Bottom of the lowest band, from local energies, in a tetragonal lattice with space group P4̄c2

A particle in the infinite continuum has H = −∇² + V, where

V = −0.5 C₁ − 0.8 C₂ − 0.4 C₃
C₁ = cos x + cos y
C₂ = sin x sin y sin z
C₃ = cos x sin 2z − cos y sin 2z

The coordinates are the phases bᵢ·r of the cell's reciprocal basis, so ∇² = ∂x² + ∂y² + 0.75∂z², with energies in units of ħ²b₁²/2m. Reciprocal vectors G = (h, j, l) have integer entries, and |G|² = h² + j² + 0.75l². Bound the least energy E₀, which is measured from V's mean.

Bounds are rounded outwards (lower ones down, upper ones up). Percentages come from the printed numbers.

Term by term V ≥ −(0.5×2 + 0.8×1 + 0.4×2) = −2.6, and subdividing the cell proves V ≥ v = −1.13. To improve on E₀ ≥ −1.13, write H = (∇ + ∇S)†·(∇ + ∇S) + ε, with S real and periodic. Here ε = V + ∇²S − |∇S|² is the local energy of exp(−S). The first term is nonnegative and annihilates exp(−S), so min ε ≤ E₀ ≤ max ε (Barta).

Build S from C₁, C₂ and C₃. Each symmetrized wave C below has −∇²C = tC, so its coefficient in ∇Cᵢ·∇Cⱼ is that in CᵢCⱼ times (tᵢ + tⱼ − t)/2.

wave | t | size at most
C₁ | 1 | 2
C₂ | 2.75 | 1
C₃ | 4 | 2
C₄ = cos x cos y | 2 | 1
C₅ = cos 2z | 3 | 1
C₆ = cos 2x + cos 2y | 4 | 2
C₇ = sin 2x sin y cos z − sin x sin 2y cos z | 5.75 | 2
C₈ = sin 2x sin y sin z + sin x sin 2y sin z | 5.75 | 2
C₉ = cos 2x cos 2z + cos 2y cos 2z | 7 | 2
C₁₀ = cos 2x sin 2z − cos 2y sin 2z | 7 | 2
C₁₁ = cos 2x cos 2y | 8 | 1
C₁₂ = cos 2x cos 2y cos 2z | 11 | 1
C₁₃ = sin 2x sin y cos 3z − sin x sin 2y cos 3z | 11.75 | 2
C₁₄ = cos 4z | 12 | 1
C₁₅ = cos x cos y cos 4z | 14 | 1
C₁₆ = cos 2x cos 4z + cos 2y cos 4z | 16 | 2

C₁² = 1 + 2 C₄ + (1/2) C₆, so |∇C₁|² = 1 − (1/2) C₆
C₁C₂ = (1/2) C₈, so ∇C₁·∇C₂ = −(1/2) C₈
C₁C₃ = (1/2) C₁₀, so ∇C₁·∇C₃ = −(1/2) C₁₀
C₂² = 1/8 − (1/8) C₅ − (1/8) C₆ + (1/8) C₉ + (1/8) C₁₁ − (1/8) C₁₂, so |∇C₂|² = 11/32 − (5/32) C₅ − (3/32) C₆ − (3/32) C₉ − (5/32) C₁₁ + (11/32) C₁₂
C₂C₃ = (1/4) C₇ − (1/4) C₁₃, so ∇C₂·∇C₃ = (1/8) C₇ + (5/8) C₁₃
C₃² = 1/2 − C₄ + (1/4) C₆ − (1/2) C₁₄ + C₁₅ − (1/4) C₁₆, so |∇C₃|² = 2 − 3 C₄ + (1/2) C₆ + C₁₄ − 3 C₁₅ + C₁₆

For S = s₁C₁ + s₂C₂ + s₃C₃, ε has mean −s₁² − 0.34375 s₂² − 2 s₃², and its terms include C₁ times −0.5 − s₁, C₂ times −0.8 − 2.75 s₂ and C₃ times −0.4 − 4 s₃.

The coefficients −0.5, −16/55 and −0.1 would make ∇²S cancel V. Tuned for a term-by-term estimate, S = −0.31 C₁ − 0.29 C₂ − 0.1 C₃ gives
ε = −0.145009375 − 0.19 C₁ − 0.0025 C₂ + 0.03 C₄ + 0.013140625 C₅ + 0.050934375 C₆ − 0.00725 C₇ + 0.0899 C₈ + 0.007884375 C₉ + 0.031 C₁₀ + 0.013140625 C₁₁ − 0.028909375 C₁₂ − 0.03625 C₁₃ − 0.01 C₁₄ + 0.03 C₁₅ − 0.01 C₁₆.
The waves add up to at most 0.9742 in size, so E₀ ≥ −1.120.

Tuned for the true minimum, S = −0.34 C₁ − 0.23 C₂ − 0.081 C₃ gives
ε = −0.146906375 − 0.16 C₁ − 0.1675 C₂ − 0.076 C₃ + 0.019683 C₄ + 0.008265625 C₅ + 0.059478875 C₆ − 0.0046575 C₇ + 0.0782 C₈ + 0.004959375 C₉ + 0.02754 C₁₀ + 0.008265625 C₁₁ − 0.018184375 C₁₂ − 0.0232875 C₁₃ − 0.006561 C₁₄ + 0.019683 C₁₅ − 0.006561 C₁₆.
At (π/2, π/2, π/2), ε ≈ −0.399, and subdivision proves −0.400 ≤ ε ≤ 0.33 everywhere.

Since min ε is concave in S, it can be maximized numerically, and then proved by subdivision. The listed waves join S in order of their terms' sizes in the last ε above. The shortfall is measured from the upper end of −0.26447 ≤ E₀ ≤ −0.26446, which Ritz's method and a Schur complement give in 519 fully symmetric functions (the ground state is positive, so it has that symmetry).

waves in S | rounded coefficients of C₁, C₂, C₃ | E₀ ≥ | relative shortfall | time
C₁, C₂ and C₃ | −0.33, −0.23, −0.080 | −0.398 | 50% | 0.3 s
+ C₆, C₈ | −0.41, −0.26, −0.081 | −0.337 | 27% | 0.9 s
+ C₄, C₁₀, C₁₃ | −0.43, −0.28, −0.093 | −0.319 | 21% | 3.2 s
+ C₅, C₇, C₉, C₁₁, C₁₂, C₁₄, C₁₅, C₁₆ | −0.43, −0.27, −0.093 | −0.294 | 11% | 0.95 s
+ 16 more from the previous row's ε | −0.45, −0.28, −0.095 | −0.2727 | 3.1% | 1.6 s

The dual of the first row minimizes the energy over densities subject only to the uncertainty relation ⟨−∇²⟩ ≥ (1/4) ⟨C₁⟩²/⟨1 − (1/2) C₆⟩ and those for other mixtures of C₁, C₂ and C₃. These means are uncertified:

mean of | relaxed density | ground state
C₁ | 1.00 | 0.80
C₂ | 0.13 | 0.06
C₃ | 0.013 | 0.069
−∇² | 0.21 | 0.21

Second-order perturbation theory gives −0.5²×1/1 − 0.8²×(1/8)/2.75 − 0.4²×(1/2)/4 ≈ −0.2991, which is provably too low, by about 13% of |E₀|.